A ring of 25 squares around 1/3 of a flux quantum

· A B C · ·
D E F G H I
J K L ○ ○ M
N O P Q R S
T U V W X ·
Y · · · · ·

A flux f = 1/3 threads the hole ○, and the lettered unit squares are field-free, with Neumann walls. Bound the lowest eigenvalue λ₁ of the continuum magnetic Laplacian.

Bounds, including those on the difference between two levels, are rounded outwards (lower ones down, upper ones up). Gaps and that difference come from the printed bounds.

For an upper bound, let ψ have constant modulus, and let its phase change only across the strips from the hole to the outside: H and M of length 1; CG, QW and RX of length 2; JKL of length 3. They add like resistors, to Σ1/length = 23/6, so λ₁ ≤ (2π/3)²/(25×23/6) ≤ 0.0458.

From below, split ψ into its means on the squares and a remainder, which costs at least π². That gives 1/λ₁ ≤ 1/a + 1/π², where a is the lowest level of the squares' graph Laplacian, with the phase 2π/3 on PQ and VW. Less 0.0187, that matrix has these Gaussian pivots:

square | neighbours | diagonal | pivot
A | B E | 1.9813 | 1.981
B | A C F | 2.9813 | 2.477
C | B G | 1.9813 | 1.578
D | E J | 1.9813 | 1.981
E | A D F K | 3.9813 | 2.843
F | B E G L | 3.9813 | 2.919
G | C F H | 2.9813 | 1.751
H | G I | 1.9813 | 1.410
I | H M | 1.9813 | 1.272
J | D K N | 2.9813 | 2.356
K | E J L O | 3.9813 | 2.855
L | F K P | 2.9813 | 1.832
M | I S | 1.9813 | 1.171
N | J O T | 2.9813 | 2.408
O | K N P U | 3.9813 | 2.845
P | L O Q V | 3.9813 | 2.775
Q | P R W | 2.9813 | 2.621
R | Q S X | 2.9813 | 2.600
S | M R | 1.9813 | 0.737
T | N U Y | 2.9813 | 2.423
U | O T V | 2.9813 | 1.885
V | P U W | 2.9813 | 1.695
W | Q V X | 2.9813 | 1.613
X | R W | 1.9813 | 0.372
Y | T | 0.9813 | 0.0013

All 25 are positive, so a > 0.0187 and λ₁ ≥ 0.0186. On Crouzeix–Raviart triangles of diameter h:

h | edges | Liu's bound | linear Ritz | gap/Ritz | time
1 | 165 | 0.0208 | 0.0262 | 21% | 20 ms
1/2 | 630 | 0.0221 | 0.0243 | 9.1% | 50 ms
1/4 | 2460 | 0.02273 | 0.02359 | 3.6% | 0.1 s
1/8 | 9720 | 0.02297 | 0.02332 | 1.5% | 0.6 s

Given Liu's bound on a higher level, Lehmann–Goerisch with quartic elements encloses two.

f | graph bound | given | λ₁ | λ₂ | strips' bound
1/10 | 0.00193 | λ₃ ≥ 0.313 | 0.002387 to 0.002388 | 0.2293 to 0.2295 | 6π²/14375 ≤ 0.00412
1/5 | 0.00751 | λ₃ ≥ 0.344 | 0.009245 to 0.009246 | 0.1968 to 0.1969 | 24π²/14375 ≤ 0.0165
3/10 | 0.0156 | λ₃ ≥ 0.371 | 0.01942 to 0.01943 | 0.1662 to 0.1663 | 54π²/14375 ≤ 0.0371
1/3 | 0.0186 | λ₃ ≥ 0.378 | 0.02314 to 0.02315 | 0.1574 to 0.1575 | 8π²/1725 ≤ 0.0458
2/5 | 0.0241 | λ₃ ≥ 0.39 | 0.03001 to 0.03002 | 0.1429 to 0.1430 | 96π²/14375 ≤ 0.0660
9/20 | 0.0270 | λ₃ ≥ 0.395 | 0.03368 to 0.03369 | 0.1360 to 0.1361 | 243π²/28750 ≤ 0.0835
1/2 | 0.0281 | λ₃ ≥ 0.396 | 0.03504 to 0.03505 | 0.1335 to 0.1336 | 6π²/575 ≤ 0.103

At f = 1/2 they avoid crossing by 0.0984 to 0.0986, and the lower quartic state has these probabilities, in percent and uncertified:

  · 4.8 4.2 3.4   ·   ·
5.6 5.1 4.3 2.8 1.0 0.1
5.7 5.3 4.7   ○   ○ 0.2
5.9 5.5 4.8 3.6 2.2 1.0
6.2 5.6 4.8 3.8 2.9   ·
6.5   ·   ·   ·   ·   ·